BH₂⁶⁺ as an isosceles triangle with an apex of 150°: a lower bound from the local energy, built term by term

An electron moves around these fixed nuclei, with positions (x, y, z) in bohr:
  1: charge 5 at (−0.002, 0, 0)
  2: charge 1 at (0.102, 0.386, 0)
  3: charge 1 at (0.102, −0.386, 0)
E is the ground-state energy. In atomic units, without the constant repulsion between the nuclei, H = −∇²/2 + V, where V is the sum over the nuclei of −(charge)/(distance from the nucleus). Write Δ for ∇².
A variational calculation with many Gaussians gives E ≈ −17.305 (computed). The task is to prove a lower bound without a basis set.

Terms that are alike share a coefficient, and are written as sums:
  Σ is over all the nuclei
  Σ_A is over nucleus 1
  Σ_B is over nuclei 2 and 3
  Σ_K is over the pairs (1, 2) and (1, 3), 0.40 apart
  Σ_L is over the pair (2, 3), 0.77 apart
Inside a sum, a is the electron's distance from the first nucleus and b from the second. So |∇a| = 1 and Δa = 2/a, and c = ∇a·∇b is the cosine of the angle between the directions to the two nuclei. Also r² = x² + y² + z².

The local energy of φ = exp(−S) is
  W = Hφ/φ = V + ΔS/2 − |∇S|²/2.
For any state ψ, integration by parts gives ⟨ψ|H − W|ψ⟩ = ∫|∇ψ − ψ∇φ/φ|²/2 ≥ 0, so E ≥ inf W (Barta's inequality). Here S must be finite inside the region. It may have cusps, but no kink across a surface, which would add a delta function to W. W is concave in the coefficients of S, so optimizing them is a convex problem with one constraint for each configuration, and only a few constraints are active. Adding a multiple of f to S changes W at the rate Δf/2 − ∇S·∇f. It can raise the best bound by at most its coefficient times the sum of these rates, weighted by the active constraints' Lagrange multipliers. Limits are for ε → 0⁺. Where W diverges, the constraint is that its leading coefficient is not negative, and the rates are those of that coefficient. The rates use the printed coefficients. Multipliers and optimized values are only computed. The multipliers add up to 1, apart from those where W diverges, and negligible ones are left out. “Proved” means that W ≥ the bound was verified for all configurations by interval arithmetic on boxes, with 1/r as a coordinate far away, and with each pole bounded through its coefficient. Proved bounds are rounded down, and the gaps and their percentages come from the bounds and E as printed.

Start with S = α Σ_A(a) + β Σ_B(a), a product of orbitals on all the nuclei. W's poles at the nuclei must not be negative, so α ≥ 5 and β ≥ 1. But far away all the ∇a are parallel, so |∇S|² tends to at least 49, and the best bound is only −49/2. S needs each cusp only near its own nucleus.

Each new term comes from a scan of simple ones, with additive constants sized from the variational calculation. Every candidate in turn is added, with all the coefficients roughly optimized, and one is picked by how close its bound comes to the computed E, with a penalty for a long formula. The other candidates shown are sampled afterwards, favouring those that gain, but leaving out any that beat it or nearly tie. Pairs of the candidates shown are tried too, though some may be skipped. A pair is kept only if it looks clearly better than those tried that include the term picked and have no tiny coefficient. The search also tries dropping a term that it added earlier. These tries are reported only when they are adopted.

Round 1. About 170 candidates are tried for a term γf, including these:
  f = Σ_A(ln(0.2 + a²)), Δf = Σ_A(6/(0.2 + a²) − 4a²/(0.2 + a²)²).
  f = ln(Σ(exp(−4a))), for which, with m for the sum, ∇m = Σ((−4 exp(−4a))∇a), Δm = Σ((16 − 8/a) exp(−4a)) and Δf = Δm/m − |∇m|²/m².
  f = Σ_K(a/(0.3 + b)), Δf = Σ_K(2/(a(0.3 + b)) − 2a/(b(0.3 + b)²) − 2c/(0.3 + b)² + 2a/(0.3 + b)³).
  f = Σ_B(ln(0.2 + a²)), Δf = Σ_B(6/(0.2 + a²) − 4a²/(0.2 + a²)²).
  f = ln(5 Σ_A(exp(−4a)) + Σ_B(exp(−4a))).
  f = Σ_L(ab/(1 + a + b)), Δf = Σ_L(2a/(b(1 + a + b)) + 2b/(a(1 + a + b)) + 2c/(1 + a + b) − 2a(2 + c)/(1 + a + b)² − 2b(2 + c)/(1 + a + b)² + 4ab(1 + c)/(1 + a + b)³).
  f = y²/(0.02 + r²)², Δf = 2/(0.02 + r²)² − 28y²/(0.02 + r²)³ + 24r²y²/(0.02 + r²)⁴.
With all the coefficients optimized again:
  f | best γ | bound
  Σ_A(ln(0.2 + a²)) | no gain (meaning under about 1% of what is left to gain)
  ln(Σ(exp(−4a))) | −0.28 | −17.93
  Σ_K(a/(0.3 + b)) | −0.39 | −19.26
  Σ_B(ln(0.2 + a²)) | no gain
  ln(5 Σ_A(exp(−4a)) + Σ_B(exp(−4a))) | −0.43 | −17.52
  Σ_L(ab/(1 + a + b)) | 2.9 | −18.39
  y²/(0.02 + r²)² | no gain
Keep ln(5 Σ_A(exp(−4a)) + Σ_B(exp(−4a))), so that S = α Σ_A(a) + β Σ_B(a) + γ ln(5 Σ_A(exp(−4a)) + Σ_B(exp(−4a))).
With γ = −0.43, β = 0.18 and α = 3.44, E ≥ −17.53 is proved, which leaves a gap of 0.23 to the computed E.
At the optimum, the active constraints are:
  (1) (−0.154, 0, 0), 0.15 from nucleus 1: multiplier 0.55
  (2) (0.25, 0.12, 0), 0.28 from nucleus 1: multiplier 0.43
  (3) (0.11, 0.44, 0), 0.055 from nucleus 2: multiplier 0.02

Round 2. About 150 candidates are tried for a term δf, including these:
  f = 1/Σ(1/(0.1 + a)), for which, with m for the sum, ∇m = Σ((−1/(0.1 + a)²)∇a), Δm = Σ(2/(0.1 + a)³ − 2/(a(0.1 + a)²)) and Δf = 2|∇m|²/m³ − Δm/m².
  f = x²y²/(0.02 + r²)², Δf = 2x²/(0.02 + r²)² + 2y²/(0.02 + r²)² − 44x²y²/(0.02 + r²)³ + 24r²x²y²/(0.02 + r²)⁴.
  f = ln(Σ(a)), for which, with m for the sum, ∇m = Σ((1)∇a), Δm = Σ(2/a) and Δf = Δm/m − |∇m|²/m².
  f = Σ_K(1/(a² + b²)), Δf = Σ_K(−12/(a² + b²)² + 8a²/(a² + b²)³ + 8b²/(a² + b²)³ + 16abc/(a² + b²)³).
  f = Σ_K(ln(a + b)), Δf = Σ_K(2/(a(a + b)) + 2/(b(a + b)) − 2(1 + c)/(a + b)²).
With all the coefficients optimized again:
  f | rates at (1), (2), (3) | weighted sum | best δ | bound
  1/Σ(1/(0.1 + a)) | −0.16, −0.43, 5.4 | −0.16 | −0.12 | −17.503
  x²y²/(0.02 + r²)² | 12, −5.3, 1.7 | 4.4 | 0.00054 | −17.515
  ln(Σ(a)) | −2.1, −1.2, 1.5 | −1.6 | −0.10 | −17.386
  Σ_K(1/(a² + b²)) | 130, 98, 120 | 120 | 0.00032 | −17.495
  Σ_K(ln(a + b)) | −6.4, −6.8, 4.0 | −6.4 | −0.028 | −17.458
Keep ln(Σ(a)), so that S = α Σ_A(a) + β Σ_B(a) + γ ln(5 Σ_A(exp(−4a)) + Σ_B(exp(−4a))) + δ ln(Σ(a)).
With δ = −0.1, γ = −0.423, β = 0.279 and α = 3.56, E ≥ −17.388 is proved, which leaves a gap of 0.083.
At the optimum, the active constraints are:
  (1) (0.226, 0.131, 0.001), 0.26 from nucleus 1: multiplier 0.62
  (2) (−0.25, 0.28, 0), 0.37 from nuclei 1 and 2: multiplier 0.35
  (3) (0.14, 0.58, 0), 0.20 from nucleus 2: multiplier 0.03
  (4) (ε − 0.002, 0, 0), on nucleus 1: εW → α − 3.7γ + 1.25δ − 5 (to three digits), multiplier 1.8

Round 3. About 150 candidates are tried for a term ηf, including these:
  f = Σ_K((a − b)⁴), Δf = Σ_K(8(a − b)³/a − 8(a − b)³/b + 24(1 − c)(a − b)²).
  f = ln(0.7 Σ_A(exp(−2.5a)) + Σ_B(exp(−2.5a))).
  f = Σ_B(1/(0.02 + a²)), Δf = Σ_B(8a²/(0.02 + a²)³ − 6/(0.02 + a²)²).
  f = x²y²/(0.05 + r²)³, Δf = 2x²/(0.05 + r²)³ + 2y²/(0.05 + r²)³ − 66x²y²/(0.05 + r²)⁴ + 48r²x²y²/(0.05 + r²)⁵.
With all the coefficients optimized again:
  f | rates at (1), (2), (3), (4) | weighted sum | best η | bound
  Σ_K((a − b)⁴) | 0.26, −0.19, −0.94, −0.51 | −0.85 | −0.040 | −17.364
  ln(0.7 Σ_A(exp(−2.5a)) + Σ_B(exp(−2.5a))) | 0.017, 4.8, 4.0, −1.2 | −0.35 | −0.0087 | −17.385
  Σ_B(1/(0.02 + a²)) | 60, 120, 550, 0 | 96 | 0.00017 | −17.378
  x²y²/(0.05 + r²)³ | −49, −32, 3.7, 0 | −41 | −0.00022 | −17.381
Keep Σ_K((a − b)⁴), so that S = α Σ_A(a) + β Σ_B(a) + γ ln(5 Σ_A(exp(−4a)) + Σ_B(exp(−4a))) + δ ln(Σ(a)) + η Σ_K((a − b)⁴).
With η = −0.04, δ = −0.108, γ = −0.419, β = 0.291 and α = 3.569, E ≥ −17.366 is proved, which leaves a gap of 0.061.
At the optimum, the active constraints are:
  (1) (0.205, 0.107, 0), 0.23 from nucleus 1: multiplier 0.49
  (2) (−0.085, 0, 0), 0.083 from nucleus 1: multiplier 0.19
  (3) (0.15, 0.64, 0), 0.26 from nucleus 2: multiplier 0.16
  (4) (−0.33, 0.31, 0), 0.44 from nucleus 2: multiplier 0.11
  (5) (0.15, 0, 0), 0.15 from nucleus 1: multiplier 0.05

Round 4. About 150 candidates are tried for a term ζf, including these:
  f = Σ_K(ln(a + b)).
  f = x²y²/(0.2 + r²)³, Δf = 2x²/(0.2 + r²)³ + 2y²/(0.2 + r²)³ − 66x²y²/(0.2 + r²)⁴ + 48r²x²y²/(0.2 + r²)⁵.
  f = Σ_K(ln(0.02 + ab)), Δf = Σ_K(2a/(b(0.02 + ab)) + 2b/(a(0.02 + ab)) + 2c/(0.02 + ab) − a²/(0.02 + ab)² − b²/(0.02 + ab)² − 2abc/(0.02 + ab)²).
  f = y²/(0.02 + r²), Δf = 2/(0.02 + r²) − 14y²/(0.02 + r²)² + 8r²y²/(0.02 + r²)³.
  f = ln(Σ(1/(0.5 + a)²)), for which, with m for the sum, ∇m = Σ((−2/(0.5 + a)³)∇a), Δm = Σ(6/(0.5 + a)⁴ − 4/(a(0.5 + a)³)) and Δf = Δm/m − |∇m|²/m².
  f = ln(0.03 Σ_A(exp(−4a)) + Σ_B(exp(−4a))).
  f = ln(Σ(exp(−6a))), for which, with m for the sum, ∇m = Σ((−6 exp(−6a))∇a), Δm = Σ((36 − 12/a) exp(−6a)) and Δf = Δm/m − |∇m|²/m².
With all the coefficients optimized again:
  f | rates at (1), (2), (3), (4), (5) | weighted sum | best ζ | bound
  Σ_K(ln(a + b)) | −2.5, 16, −15, −14, 5.5 | −1.9 | −0.015 | −17.348
  x²y²/(0.2 + r²)³ | −1.6, 0.81, 0.82, −6.8, 2.0 | −1.1 | no gain
  Σ_K(ln(0.02 + ab)) | −13, 50, −30, −27, −3.8 | −4.8 | −0.00025 | −17.363
  y²/(0.02 + r²) | 3.6, 37, −4.9, −2.2, 24 | 9.0 | 0.0025 | −17.349
  ln(Σ(1/(0.5 + a)²)) | 1.5, −9.4, 7.0, 6.4, −0.59 | 0.74 | 0.013 | −17.358
  ln(0.03 Σ_A(exp(−4a)) + Σ_B(exp(−4a))) | −2.7, 4.5, 7.7, 8.5, 0.032 | 1.7 | 0.0032 | −17.361
  ln(Σ(exp(−6a))) | 5.6, −29, 12, 17, −1.5 | 0.95 | 0.0035 | −17.362
Keep Σ_K(ln(a + b)), so that S = α Σ_A(a) + β Σ_B(a) + γ ln(5 Σ_A(exp(−4a)) + Σ_B(exp(−4a))) + δ ln(Σ(a)) + η Σ_K((a − b)⁴) + ζ Σ_K(ln(a + b)).
With ζ = −0.015, η = −0.07, δ = −0.06, γ = −0.413, β = 0.2737 and α = 3.588, E ≥ −17.351 is proved, which leaves a gap of 0.046.
At the optimum, the active constraints are:
  (1) (0.19, 0.17, 0), 0.23 from nucleus 2: multiplier 0.39
  (2) (−0.23, 0, 0), 0.23 from nucleus 1: multiplier 0.3
  (3) (−0.27, 0.29, 0), 0.38 from nucleus 2: multiplier 0.2
  (4) (0.039, 0, 0), 0.041 from nucleus 1: multiplier 0.07
  (5) (0.14, 0.56, 0), 0.18 from nucleus 2: multiplier 0.04

Round 5. About 140 candidates are tried for a term κf, including these:
  f = y²/(0.02 + r²)².
  f = ln(0.5 Σ_A(exp(−6a)) + Σ_B(exp(−6a))).
  f = Σ_L(ln(a² + b²)), Δf = Σ_L(12/(a² + b²) − 4a²/(a² + b²)² − 4b²/(a² + b²)² − 8abc/(a² + b²)²).
  f = x²/√(0.02 + r²), Δf = −7x²/((0.02 + r²)√(0.02 + r²)) + 3r²x²/((0.02 + r²)²√(0.02 + r²)) + 2/√(0.02 + r²).
  f = Σ_L(1/(a + b)), Δf = Σ_L(−2/(a(a + b)²) − 2/(b(a + b)²) + 4(1 + c)/(a + b)³).
  f = Σ_B(ln(0.1 + a)), Δf = Σ_B(2/(a(0.1 + a)) − 1/(0.1 + a)²).
With all the coefficients optimized again:
  f | rates at (1), (2), (3), (4), (5) | weighted sum | best κ | bound
  y²/(0.02 + r²)² | 2.2, 190, 41, 2200, 32 | 220 | 0.000026 | −17.343
  ln(0.5 Σ_A(exp(−6a)) + Σ_B(exp(−6a))) | −6.6, 12, 12, −74, 1.3 | −1.7 | −0.0015 | −17.347
  Σ_L(ln(a² + b²)) | 4.94, −5.43, −8.68, 23.3, −9.86 | −0.20 | no gain
  x²/√(0.02 + r²) | −3.2, −8.6, −2.7, 2.7, 1.2 | −4.1 | −0.0014 | −17.345
  Σ_L(1/(a + b)) | −5.5, 4.6, 4.6, −11, 6.3 | −0.36 | no gain
  Σ_B(ln(0.1 + a)) | 8.6, −7.7, −7.7, 9.5, −11 | −0.27 | no gain
Keep y²/(0.02 + r²)², so that S = α Σ_A(a) + β Σ_B(a) + γ ln(5 Σ_A(exp(−4a)) + Σ_B(exp(−4a))) + δ ln(Σ(a)) + η Σ_K((a − b)⁴) + ζ Σ_K(ln(a + b)) + κy²/(0.02 + r²)².
With κ = 0.000026, ζ = −0.01, η = −0.07, δ = −0.079, γ = −0.413, β = 0.2832 and α = 3.5874, E ≥ −17.345 is proved, which leaves a gap of 0.040.
At the optimum, the active constraints are:
  (1) (−0.24, 0, 0), 0.24 from nucleus 1: multiplier 0.4
  (2) (0.17, 0.16, 0), 0.23 from nucleus 1: multiplier 0.36
  (3) (0.14, 0.58, 0), 0.20 from nucleus 2: multiplier 0.08
  (4) (−0.29, 0.3, 0), 0.40 from nucleus 2: multiplier 0.08
  (5) (0.027, 0.058, 0), 0.065 from nucleus 1: multiplier 0.06
  (6) (0.027, 0.001, 0.001), 0.029 from nucleus 1: multiplier 0.02

Round 6. About 140 candidates are tried for a term νf, including these:
  f = x²/√(0.02 + r²).
  f = z²/(0.02 + r²), Δf = 2/(0.02 + r²) − 14z²/(0.02 + r²)² + 8r²z²/(0.02 + r²)³.
  f = ln(Σ(exp(−5a))), for which, with m for the sum, ∇m = Σ((−5 exp(−5a))∇a), Δm = Σ((25 − 10/a) exp(−5a)) and Δf = Δm/m − |∇m|²/m².
  f = ln(Σ(1/(0.5 + a)²)).
  f = ln(Σ(exp(−4a))).
With all the coefficients optimized again:
  f | rates at (1), (2), (3), (4), (5), (6) | weighted sum | best ν | bound
  x²/√(0.02 + r²) | −8.6, −2.7, 1.2, −2.9, 5.1, 4.3 | −4.2 | −0.0017 | −17.338
  z²/(0.02 + r²) | 13, 13, 2.7, 5.2, 42, 48 | 14 | 0.00046 | −17.337
  ln(Σ(exp(−5a))) | 9.2, −2.2, 5.2, 13, −36, −110 | −0.016 | no gain
  ln(Σ(1/(0.5 + a)²)) | 5.37, −1.15, 5.35, 6.00, −19.1, −63.1 | 0.23 | 0.010 | −17.342
  ln(Σ(exp(−4a))) | 7.37, −2.65, 5.05, 9.94, −27.3, −80.1 | −0.047 | no gain
Keep z²/(0.02 + r²), so that S = α Σ_A(a) + β Σ_B(a) + γ ln(5 Σ_A(exp(−4a)) + Σ_B(exp(−4a))) + δ ln(Σ(a)) + η Σ_K((a − b)⁴) + ζ Σ_K(ln(a + b)) + κy²/(0.02 + r²)² + νz²/(0.02 + r²).
With ν = 0.00046, κ = 0.00003, ζ = −0.013, η = −0.073, δ = −0.068, γ = −0.413, β = 0.2783 and α = 3.5856, E ≥ −17.339 is proved, which leaves a gap of 0.034.

So far, S = 3.5856 Σ_A(a) + 0.2783 Σ_B(a) − 0.413 ln(5 Σ_A(exp(−4a)) + Σ_B(exp(−4a))) − 0.068 ln(Σ(a)) − 0.073 Σ_K((a − b)⁴) − 0.013 Σ_K(ln(a + b)) + 0.00003y²/(0.02 + r²)² + 0.00046z²/(0.02 + r²)
gives E ≥ −17.339. The gap is 0.20% of the binding energy, −E.

The search went further. Those steps are left out, as each gained little or was not proved, but they did lead to a better bound. The best one proved is E ≥ −17.336, which leaves a gap of 0.031, and comes from
  S = 3.581 Σ_A(a) + 0.2822 Σ_B(a) − 0.416 ln(5 Σ_A(exp(−4a)) + Σ_B(exp(−4a))) − 0.084 ln(Σ(a)) − 0.06 Σ_K((a − b)⁴) − 0.009 Σ_K(ln(a + b)) + 0.000025y²/(0.02 + r²)² + 0.00046z²/(0.02 + r²) − 0.0002x²y²/(0.05 + r²)³.